Sharing out the kinetic energy in H₈⁷⁺ as a piece of the diamond lattice

Nuclei 1–8, each of charge 1, are fixed at (0,1,4), (1,2,3), (2,1,2), (2,3,0), (3,0,3), (3,2,1), (4,3,2) and (5,4,1), in units of 0.5/√3. An electron in ℝ³, at distances r₁, …, r₈ from them, has H = −½Δ − 1/r₁ − … − 1/r₈ in atomic units. How well do fragments of fewer than 8 nuclei bound its ground energy E from below?

Bounds are rounded outwards (lower ones down, upper ones up). Gaps, and the percentages of them closed, come from the printed bounds.

The point group C₂ makes the sites within {1,8}, {2,7}, {3,6} and {4,5} equivalent. The distances are
site | to 1 | to 2 | to 3 | to 4 | to 5 | to 6 | to 7 | to 8
1 | 0 | 0.5 | 0.816 | 1.41 | 0.957 | 1.26 | 1.41 | 1.89
2 | 0.5 | 0 | 0.5 | 0.957 | 0.816 | 0.816 | 0.957 | 1.41
3 | 0.816 | 0.5 | 0 | 0.816 | 0.5 | 0.5 | 0.816 | 1.26
4 | 1.41 | 0.957 | 0.816 | 0 | 1.26 | 0.5 | 0.816 | 0.957

If H is an average of Hamiltonians with charges on fewer sites, E is at least the average of their ground energies, since H's ground state is a trial state for each of these fragments. If each fragment's weight is shared among its images under C₂, it's enough to match the total charges 2 on {1,8}, 2 on {2,7}, 2 on {3,6} and 2 on {4,5}. Single atoms do best with charge 8 each and the weights 1/4, 1/4, 1/4 and 1/4, which gives E ≥ −32. For more sites, a search with linear programs picks weights, and charges in steps of 0.5. Beyond pairs it skips some sets of sites, favouring the most spread out. Pairs are certified in spheroidal coordinates, larger fragments by Birman–Schwinger.

With nearest-neighbour pairs:
−½Δ − 4/r₁ − 4/r₂ (sites 0.5 apart) ≥ −17.65, weight 1/2
−½Δ − 4/r₃ − 4/r₅ (sites 0.5 apart) ≥ −17.65, weight 1/2
The charges add up: (1/2)(4) = 2 on {1,8}; (1/2)(4) = 2 on {2,7}; (1/2)(4) = 2 on {3,6}; (1/2)(4) = 2 on {4,5}. So E ≥ −(1/2)(17.65) − (1/2)(17.65) ≥ −17.65.

With all pairs:
−½Δ − 4/r₁ − 4/r₆ (sites 1.26 apart) ≥ −11.57, weight 1/2
−½Δ − 4/r₂ − 4/r₇ (sites 0.957 apart) ≥ −13.00, weight 1/4
−½Δ − 4/r₄ − 4/r₅ (sites 1.26 apart) ≥ −11.57, weight 1/4
The charges add up: (1/2)(4) = 2 on {1,8}; (1/4)(8) = 2 on {2,7}; (1/2)(4) = 2 on {3,6}; (1/4)(8) = 2 on {4,5}. So E ≥ −(1/2)(11.57) − (1/4)(13.00) − (1/4)(11.57) ≥ −11.93.

With triples:
−½Δ − 2/r₁ − 2.5/r₃ − 3/r₈ (sites 0.816, 1.89, 1.26 apart) ≥ −8.27, weight 1/55
−½Δ − 2.5/r₁ − 3/r₃ − 3.5/r₈ ≥ −10.71, weight 19/110
−½Δ − 3/r₁ − 2/r₅ − 3/r₆ (sites 0.957, 1.26, 0.816 apart) ≥ −10.17, weight 16/55
−½Δ − 2/r₂ − 2/r₃ − 3/r₇ (sites 0.5, 0.957, 0.816 apart) ≥ −10.07, weight 31/110
−½Δ − 2.5/r₂ − 3/r₄ − 3/r₅ (sites 0.957, 0.816, 1.26 apart) ≥ −11.07, weight 13/55
The charges add up: (1/55)(5) + (19/110)(6) + (16/55)(3) = 2 on {1,8}; (31/110)(5) + (13/55)(2.5) = 2 on {2,7}; (1/55)(2.5) + (19/110)(3) + (16/55)(3) + (31/110)(2) = 2 on {3,6}; (16/55)(2) + (13/55)(6) = 2 on {4,5}. So E ≥ −(1/55)(8.27) − (19/110)(10.71) − (16/55)(10.17) − (31/110)(10.07) − (13/55)(11.07) ≥ −10.42.

With quadruples:
−½Δ − 2/r₁ − 2/r₃ − 2/r₄ − 2/r₇ (sites 0.816, 1.41, 1.41, 0.816, 0.816, 0.816 apart) ≥ −9.67, weight 1
Its images average to H, so E ≥ −9.67.

All 8 nuclei together, with 9 Sturmian shells each, give −9.4259 ≤ E ≤ −9.4178 in 1.4 s. Gaps are measured from −9.4178.
fragments | site sets tried | lower | gap/(−E) | previous gap closed | added time
atoms | 4 | −32 | 240% | – | –
nearest-neighbour pairs | 4 | −17.65 | 87% | 64% | 0.1 s
all pairs | 16 | −11.93 | 27% | 69% | 0.3 s
triples | 16 | −10.42 | 11% | 60% | 27 s
quadruples | 13 | −9.67 | 2.7% | 75% | 27 s

By weight, the chosen pairs are 1.18 apart, against 0.933 over all 28 pairs. Searching again without one pair and its equivalents takes −11.93 to −12.44 for {1,6}, −12.29 for {4,5} and −12.06 for {2,7}. The pair bound lets each fragment choose its own state, with these uncertified moments:
state | ⟨−½Δ⟩ | ⟨1/r⟩ at 1,8 | ⟨1/r⟩ at 2,7 | ⟨1/r⟩ at 3,6 | ⟨1/r⟩ at 4,5
{1,6}, charges 4, 4 | 7.07 | 2.33 | – | 2.33 | –
{2,7}, charges 4, 4 | 7.05 | – | 2.51 | – | –
{4,5}, charges 4, 4 | 7.07 | – | – | – | 2.33
all 8 | 2.9 | 1.06 | 1.63 | 2.04 | 1.44
On average they pay 7.07 of kinetic energy for 19.0 of attraction, where the real state pays 2.9 for 12.3.